A one-electron molecule with light nuclei: bounding the mean square distance from particle 3 from both sides by a moment bootstrap

Particles 1, 2 and 3 move with masses 40, 40 and 1 and charges 1, 1 and −1, and their centre of mass is at rest. The distances of 1 and 2 from 3 are a and b, and from each other u. Throughout, ∇² stands for Σ∇ᵢ²/mᵢ and ∇f·∇g for Σ∇ᵢf·∇ᵢg/mᵢ, summed over the moving particles. E is the ground-state energy. In units with ħ = 1, in which the Coulomb energy of unit charges at unit distance is 1,
  H = −∇²/2 + V, with V = −1/a − 1/b + 1/u.
Take it as known from a trial state that E ≤ −0.55837. The trial state's other means are not bounds, however. The task is to bound the mean square distance from particle 3 in the exact state, without a basis set.

Use Hylleraas's coordinates s = a + b, t = a − b and u. Let p = ab, and let c = (a² + b² − u²)/(2ab) be the cosine of the angle at 3. So V = 1/u − s/p, and the configurations are |t| ≤ u ≤ s. The lowest state is unique and has no nodes, so it is a function of s, t and u that is even in t. With Δ = ∇²,
  |∇s|² = 41/20 + 2c, |∇t|² = 41/20 − 2c, |∇u|² = 1/20, ∇s·∇t = 0, ∇s·∇u = s(1 − c)/(40u), ∇t·∇u = t(1 + c)/(40u), Δs = 41s/(20p), Δt = −41t/(20p), Δu = 1/(10u).
The quantity to bound is the mean of O = s²/4 + t²/4. In the trial state, which comes from a large variational calculation, this mean is about 4.9 (computed).

Let ψ be the lowest state, ⟨X⟩ the mean of X with weight |ψ|², and g = ∇ ln ψ. For any function f, ⟨f(H − E)⟩ = 0, which after integrating by parts reads
  ⟨f|g|²/2 + f(V − E) − Δf/4⟩ = 0.
For any vector field Y, integrating by parts gives
  ⟨Y·g + div Y/2⟩ = 0,
where div(h∇v) = ∇h·∇v + hΔv. Here Y and ∇f must stay bounded near the charges, have no jumps, and grow at most like a power, so that no boundary term is left. The bootstrap keeps a few of these identities, forgets that they come from a wave function, and allows any probability distribution of the configuration and of g that satisfies them. The bound is the most extreme mean of any allowed distribution. An identity that this distribution already satisfies can't improve it alone. One that it violates may not either, if other distributions tie with it. To prove a bound, add the identities with multipliers, so that f and Y become sums, and κ multiplies the virial theorem, ⟨|g|²/2 − V′/2⟩ = 0, where V′ is the derivative of V with respect to a dilation, which multiplies each term by its degree in length. Completing the square in g gives
  ⟨f(V − E) − κV′/2 − Δf/4 + div Y/2 − |Y|²/(2(f + κ))⟩ ≤ 0, provided that f ≥ 0 and f + κ ≥ 0.
As f ≥ 0, this stays true with E raised to −0.55837. Call the function in these brackets U. Then if O + U ≥ C everywhere, ⟨O⟩ ≥ C, and if O − U ≤ C everywhere, ⟨O⟩ ≤ C. “Proved” means that this was verified rigorously for all configurations by Bernstein subdivision. Proved bounds are rounded outwards. Limits are for ε → 0⁺, and a vanishing probability can still add to a mean that is large there. The distributions are rounded, so they meet even the kept identities only to within about 3% of their terms.

Each round scans a list of 25 simple identities for single additions, taking each f with its matching Y. It also looks for groups, by adding all the identities up to some degree and, if they gain, dropping the least useful in turn. It sets aside additions that gain too little, are numerically doubtful, or would bring more than 8 new identities or 18 in all. Of the rest it keeps the one with the largest estimate of ln(old gap/new gap)/(n + 1), even if another has a better bound. Here n is the number of identities added, and the gap is to the trial state's mean of O. Any other additions shown are picked afterwards, and only if their bounds are worse and don't nearly tie. The tests on the distributions also come afterwards, and play no part in the choice.

First the lower bound. Start with (1) and (2):
  (1) f = 1: ⟨|g|²⟩/2 + ⟨1/u⟩ − ⟨s/p⟩ − E = 0.
  (2) Y = ∇s: ⟨∇s·g⟩ + 41⟨s/p⟩/40 = 0.
With f = 0.5 and Y = 0.6∇s, ⟨O⟩ ≥ 0.5 is proved.
The allowed distribution with the smallest ⟨O⟩ is about this one (computed), which no wave function has:
  probability 1 at s = 1.32, t = 0.76, u = 0.76 (in line on the same side of 3), with g = −1.2∇s

Round 1. Some of the candidate identities, tested on this distribution with E = −0.55837:
  (3) Y = ∇u: ⟨∇u·g⟩ + ⟨1/u⟩/20 = 0.
    Here the left side is 0 + 0.0658 ≈ 0.0658.
  (4) f = u: ⟨u|g|²⟩/2 − ⟨1/u⟩/40 + 1 − ⟨su/p⟩ − E⟨u⟩ = 0.
    Here the left side is 2.22 − 0.03 + 1.00 − 3.45 + 0.42 ≈ 0.16.
  (5) Y = u∇u: ⟨u∇u·g⟩ + 3/40 = 0.
    Here the left side is 0 + 0.0750 ≈ 0.0750.
  (6) Y = t∇t: ⟨t∇t·g⟩ + 41/40 − 41⟨t²/p⟩/40 − ⟨c⟩ = 0.
    Here the left side is 0 + 1.03 − 2.03 − 1.00 ≈ −2.00.
  (7) f = s: ⟨s|g|²⟩/2 + ⟨s/u⟩ − 41⟨s/p⟩/80 − ⟨s²/p⟩ − E⟨s⟩ = 0.
    Here the left side is 3.85 + 1.74 − 2.32 − 5.98 + 0.74 ≈ −1.97.
  (8) Y = s∇s: ⟨s∇s·g⟩ + 41/40 + 41⟨s²/p⟩/40 + ⟨c⟩ = 0.
    Here the left side is −6.42 + 1.03 + 6.13 + 1.00 ≈ 1.74.
  (9) The virial theorem, from ⟨[H, G]⟩ = 0 for the generator G of dilations: ⟨|g|²⟩/2 + ⟨1/u⟩/2 − ⟨s/p⟩/2 = 0.
    Here the left side is 2.92 + 0.66 − 2.27 ≈ 1.31.
Adding identities to those kept so far would give (computed):
  (3), (4), (5), (6), (7), (8) and (9): ⟨O⟩ ≥ 3.4
  (9): ⟨O⟩ ≥ 1.5
  (3): no gain (meaning under about 1% of what is left to gain)
Keep (3), (4), (5), (6), (7), (8) and (9). Leaving one of them out would give, for example (computed):
  (3), (4), (5), (6), (7) and (8) alone: ⟨O⟩ ≥ 2.3
  (3), (4), (5), (6), (7) and (9) alone: ⟨O⟩ ≥ 2.1
With f = 2.4 + s + 2.7u, Y = (9.7 + 1.7s)∇s − 2t∇t + (30u − 50)∇u and κ = 14, ⟨O⟩ ≥ 3.37 is proved.

Round 2. Some of the candidate identities:
  (10) f = s²: ⟨s²|g|²⟩/2 − 41/40 + ⟨s²/u⟩ − 41⟨s²/p⟩/40 − ⟨c⟩ − ⟨s³/p⟩ − E⟨s²⟩ = 0.
  (11) Y = s²∇s: ⟨s²∇s·g⟩ + 41⟨s⟩/20 + 41⟨s³/p⟩/40 + 2⟨sc⟩ = 0.
  (12) f = t²: ⟨t²|g|²⟩/2 − 41/40 + ⟨t²/u⟩ + 41⟨t²/p⟩/40 + ⟨c⟩ − ⟨st²/p⟩ − E⟨t²⟩ = 0.
  (13) Y = t²∇s: ⟨t²∇s·g⟩ + 41⟨st²/p⟩/40 = 0.
  (14) Y = u∇s: ⟨u∇s·g⟩ + ⟨s(1 − c)/u⟩/80 + 41⟨su/p⟩/40 = 0.
  (15) Y = s∇u: ⟨s∇u·g⟩ + ⟨s(5 − c)/u⟩/80 = 0.
Adding identities to those kept so far would give (computed):
  (10) and (11): ⟨O⟩ ≥ 3.53
  (12) and (13): no gain
  (14): ⟨O⟩ ≥ 3.69
  (15): ⟨O⟩ ≥ 3.55
Keep (14). With f = 3.7 + 0.5s + 5.4u, Y = (10.8 + 1.4s + 1.5u)∇s − 3t∇t + (40u − 70)∇u and κ = 14, ⟨O⟩ ≥ 3.65 is proved.
One more round was tried, but did not end in a better proved bound.

Now the upper bound. Start with (1) and (2).
No bound is found with these alone, so the search first adds (10), (16), (17) and (18):
  (16) f = u²: ⟨u²|g|²⟩/2 − 3/40 + ⟨u⟩ − ⟨su²/p⟩ − E⟨u²⟩ = 0.
  (17) Y = u²∇s: ⟨u²∇s·g⟩ + ⟨s(1 − c)⟩/40 + 41⟨su²/p⟩/40 = 0.
  (18) Y = tu∇t: ⟨tu∇t·g⟩ + ⟨t²(1 + c)/u⟩/80 + 41⟨u⟩/40 − 41⟨t²u/p⟩/40 − ⟨uc⟩ = 0.
With f = 15 + 0.45s² + 17.3u² and Y = (30 + 9u²)∇s − 9tu∇t, ⟨O⟩ ≤ 28 is proved.
The allowed distribution with the largest ⟨O⟩ is about this one (computed), which no wave function has:
  probability 0.721 at s = 7.35, t = 5.6, u = 6.42 (83° apart as seen from 3), with g = −0.533∇s + 0.43∇t
  probability 0.26 at s = 7.39, t = 5.57, u = 6.38 (80° apart as seen from 3), with g = −0.533∇s + 0.43∇t
  probability 0.019 at s = 2.6, t = 0.7, u = 0.7 (in line on the same side of 3), with g = −1.3∇s + 0.17∇t
  probability 20ε⁴ at s = 1/ε² + 1/ε, t = 0, u = 1/ε (both far away, in the same direction from 3), with g = 0
  probability 1.4ε⁴ at s = 1/ε² + 1/ε, t = 1/ε², u = 1/ε² (both far away, in line on the same side of 3), with g = −0.507∇s + 0.507∇t
  probability 1.4ε⁴ at s = 1/ε² + 1/ε, t = 1/ε², u = 1/ε² + 1/ε (both far away, in line on opposite sides of 3), with g = −0.507∇s + 0.507∇t

Round 1. Some of the candidate identities, tested on this distribution with E = −0.55837:
  (7) as above.
    Here the left side is 3.74 + 1.20 − 0.66 − 9.36 + 4.06 ≈ −1.02.
  (8) as above.
    Here the left side is −9.25 + 1.03 + 9.60 + 0.16 ≈ 1.54.
  (13) as above.
    Here the left side is −41.2 + 40.4 ≈ −0.8.
  (12) as above.
    Here the left side is 16.7 − 1.0 + 4.8 + 5.5 + 0.2 − 39.5 + 18.7 ≈ 5.4.
  (6) as above.
    Here the left side is 4.16 + 1.03 − 5.50 − 0.16 ≈ −0.47.
  (3) as above.
    Here the left side is −0.00218 + 0.00901 ≈ 0.00683.
Adding identities to those kept so far would give (computed):
  (7) and (8): ⟨O⟩ ≤ 22.4
  (6): ⟨O⟩ ≤ 27.0
  (12) and (13): ⟨O⟩ ≤ 12.3
  (3): no gain
Keep (12) and (13). Leaving one of them out would give, for example (computed):
  (13) alone: ⟨O⟩ ≤ 26.8
  (12) alone: ⟨O⟩ ≤ 16.5
With f = 33 + 0.45s² + 4t² + 6.712u² and Y = (33 + 2.6t² + 2.99u²)∇s − 5.3tu∇t, ⟨O⟩ ≤ 12.6 is proved.
The allowed distribution with the largest ⟨O⟩ is about this one (computed), which no wave function has:
  probability 0.87 at s = 5.41, t = 3.03, u = 4.38 (90° apart as seen from 3), with g = −0.54∇s + 0.332∇t
  probability 0.13 at s = 4.1, t = 2.4, u = 2.4 (in line on the same side of 3), with g = −0.638∇s + 0.299∇t
  probability 9.8ε⁴ at s = 1/ε² + 1/ε, t = 0, u = 1/ε (both far away, in the same direction from 3), with g = 0
  probability 1.6ε³ at s = 1/ε + ε, t = 1/ε, u = 1/ε (particle 2 at 3, particle 1 far away, in line on the same side of 3), with g = −0.501∇s + 0.475∇t
  probability 1.5ε² at s = 1/ε + 4, t = 1/ε, u = 1/ε (particle 1 far away, in line on the same side of 3), with g = −0.501∇s + 0.475∇t
  probability 0.077ε² at s = ε + ε², t = ε, u = ε (both at 3, in line on the same side of 3), with g = −∇s

Round 2. Some of the candidate identities, tested on this distribution with E = −0.55837:
  (4) as above.
    Here the left side is 1.83 − 0.006 + 1.00 − 4.57 + 2.30 ≈ 0.55.
  (8) as above.
    Here the left side is −6.61 + 1.03 + 6.01 + 0.13 ≈ 0.56.
  (3) as above.
    Here the left side is −0.0075 + 0.0126 ≈ 0.0051.
  (9) as above.
    Here the left side is 0.466 + 0.126 − 0.642 ≈ −0.050.
Adding identities to those kept so far would give (computed):
  (4) and (8): ⟨O⟩ ≤ 8.4
  (3): no gain
  (9): ⟨O⟩ ≤ 12.0
Keep (4) and (8). Leaving one of them out would give, for example (computed):
  (4) alone: ⟨O⟩ ≤ 10.9
  (8) alone: ⟨O⟩ ≤ 12.0
With f = 24.3 + 6u + 0.47s² + 4.3t² + 4.844u² and Y = (23.8 + 2.3s + 2.2t² + 2.58u²)∇s − 4.6tu∇t, ⟨O⟩ ≤ 8.6 is proved.
The allowed distribution with the largest ⟨O⟩ is about this one (computed), which no wave function has:
  probability 0.543 at s = 5.08, t = 0, u = 2.53 (60° apart as seen from 3), with g = −0.629∇s
  probability 0.38 at s = 4.54, t = 3.02, u = 4.26 (125° apart as seen from 3), with g = −0.542∇s + 0.317∇t
  probability 0.077 at s = 5.82, t = 4.74, u = 4.74 (in line on the same side of 3), with g = −0.527∇s + 0.377∇t
  probability 2ε⁴ at s = 1/ε² + 1/ε, t = 1/ε², u = 1/ε² (both far away, in line on the same side of 3), with g = −0.497∇s + 0.478∇t
  probability 0.087ε² at s = ε + ε², t = ε, u = ε (both at 3, in line on the same side of 3), with g = −0.979∇s
  probability 0.052ε³ at s = 1/ε + ε, t = 1/ε, u = 1/ε (particle 2 at 3, particle 1 far away, in line on the same side of 3), with g = −0.497∇s + 0.478∇t

Round 3. Some of the candidate identities, tested on this distribution with E = −0.55837:
  (9) as above.
    Here the left side is 0.484 + 0.160 − 0.680 ≈ −0.036.
  (5) as above.
    Here the left side is −0.0475 + 0.0750 ≈ 0.0275.
  (3) as above.
    Here the left side is −0.0148 + 0.0160 ≈ 0.0012.
  (14) as above.
    Here the left side is −4.22 + 0.01 + 4.49 ≈ 0.28.
  (6) as above.
    Here the left side is 1.17 + 1.03 − 1.86 − 0.13 ≈ 0.21.
Adding identities to those kept so far would give (computed):
  (9): ⟨O⟩ ≤ 8.2
  (5): ⟨O⟩ ≤ 8.3
  (3), (5), (6) and (14): ⟨O⟩ ≤ 6.5
Keep (3), (5), (6) and (14). Leaving one of them out would give, for example (computed):
  (3), (5) and (14) alone: ⟨O⟩ ≤ 6.9
  (3), (6) and (14) alone: ⟨O⟩ ≤ 8.1
With f = 38.8 + 27.4u + 0.45s² + 6.1t² + 3.23u² and Y = (38 + 3s + 10.4u + 3.4t² + 1.45u²)∇s + (−8t − 4.7tu)∇t + (110u − 266)∇u, ⟨O⟩ ≤ 6.61 is proved.

Round 4. Some of the candidate identities:
  (19) f = su: ⟨su|g|²⟩/2 + ⟨s(c − 3)/u⟩/80 + ⟨s⟩ − 41⟨su/p⟩/80 − ⟨s²u/p⟩ − E⟨su⟩ = 0.
Adding identities to those kept so far would give (computed):
  (9) and (19): ⟨O⟩ ≤ 6.03
  (15): no gain
Keep (9) and (19). Leaving one of them out would give, for example (computed):
  (19) alone: ⟨O⟩ ≤ 6.28
  (9) alone: ⟨O⟩ ≤ 6.31
With f = 35.2 + 26u + 0.486s² − 0.7su + 5.4t² + 3.803u², Y = (29.4 + 2s + 11u + 3.1t² + 1.33u²)∇s + (−7t − 4.35tu)∇t + (90u − 205)∇u and κ = −12, ⟨O⟩ ≤ 6.12 is proved.

Together, 3.65 ≤ ⟨O⟩ ≤ 6.12.